Two proposed lower bounds for three attracting masses, 1, 2 and 2

In the 3D continuum (ħ = 1), three particles with masses 1, 2 and 2 have
H = p₁²/2 + p₂²/4 + p₃²/4 − 5/r₁₂ − 2/r₁₃ − 1/r₂₃.
E is the bottom of the spectrum at zero total momentum, with no exchange symmetry imposed.
Test these claims.
(a) With reduced masses 2/3, 2/3 and 1, no pair can lie below its own ground state, so E ≥ −25/3 − 4/3 − 1/2.
(b) Pair 12 has at least −25/3, and particle 3, with reduced mass 1.2, is bound best when the pair is one point, so E ≥ −25/3 − 1.2·3²/2.

Final and intermediate bounds are rounded outwards (lower ones down, upper ones up), with their coefficients rounded in the safe direction. Gaps come from the printed bounds.

1. A trial state. Any state's mean energy bounds E from above. Put r₁₂ = x + y, r₁₃ = x + z, r₂₃ = y + z, with volume r₁₂r₁₃r₂₃ dx dy dz. For the weight exp(−αx − βy − γz), let Π = αβγ. In units of 1/Π³, the overlap (the integral of 1) is 2(α + β + γ)(αβ + αγ + βγ) − 4Π, and the integral of 1/r₁₂ is 2α²β² + (α + β + γ)Π. By parts, ψ = e^(−F) has ⟨p²⟩ = ⟨∇²F⟩/2. Take ψ = exp(−7r₁₂/2 − 3r₁₃/2 − 2r₂₃).
ψ² has (α, β, γ) = (10, 11, 7), Π = 770 and overlap 2·28·257 − 4·770 = 11312. 1/r₁₂ gives 2·110² + 21560 = 45760, 1/r₁₃ gives 2·70² + 21560 = 31360 and 1/r₂₃ gives 2·77² + 21560 = 33418.
Then p₁² gives (7/2)·45760 + (3/2)·31360 = 207200, p₂² gives (7/2)·45760 + 2·33418 = 226996 and p₃² gives (3/2)·31360 + 2·33418 = 113876. The kinetic energy is (1/2)·207200 + (1/4)·226996 + (1/4)·113876 = 188818 and the net attraction is 5·45760 + 2·31360 + 33418 = 324938.
Multiplying the exponents by λ gives ⟨H⟩ ≤ 16.692λ² − 28.725λ. At λ ≈ 0.8604, E ≤ −28.725²/(4·16.692) ≤ −12.35.

2. A bound that holds. Each of these momenta is conjugate to its pair's separation, and is squared using p₁ + p₂ + p₃ = 0:
k₁₂ = 0.6p₁ − 0.4p₂, k₁₂² = 0.6p₁² + 0.4p₂² − 0.24p₃²
k₁₃ = 0.3p₁ − 0.7p₃, k₁₃² = 0.3p₁² − 0.21p₂² + 0.7p₃²
k₂₃ = p₂/4 − 3p₃/4, k₂₃² = −3p₁²/16 + p₂²/4 + 3p₃²/4
The kinetic energy is at least 0.702k₁₂² + 0.385k₁₃² + 0.198k₂₃², term by term:
p₁²: 0.6·0.702 + 0.3·0.385 − (3/16)·0.198 ≤ 1/2
p₂²: 0.4·0.702 − 0.21·0.385 + (1/4)·0.198 ≤ 1/4
p₃²: −0.24·0.702 + 0.7·0.385 + (3/4)·0.198 ≤ 1/4
As ak² − g/r ≥ −g²/(4a), E ≥ −(25/0.702 + 4/0.385 + 1/0.198)/4 ≥ −12.77.

3. The claims.
(a) comes to −10.17 (rounded down), and is false: the trial state lies at least 2.18 below it. At zero total momentum the pairs' kinetic energies add up to the total only with the weights (mᵢ + mⱼ)/5, which are 3/5, 3/5 and 4/5.
(b) comes to −13.74 (rounded down), and is sound. In Jacobi coordinates the kinetic energy has no cross term, and at fixed r₁₂ the outer part can be shared as 2 : 1 between two atoms.

Result: −12.77 ≤ E ≤ −12.35. Relative to the trial state's total binding, 12.35, the gaps are 3.4% (shared kinetic energy) and 11.3% (claim (b)).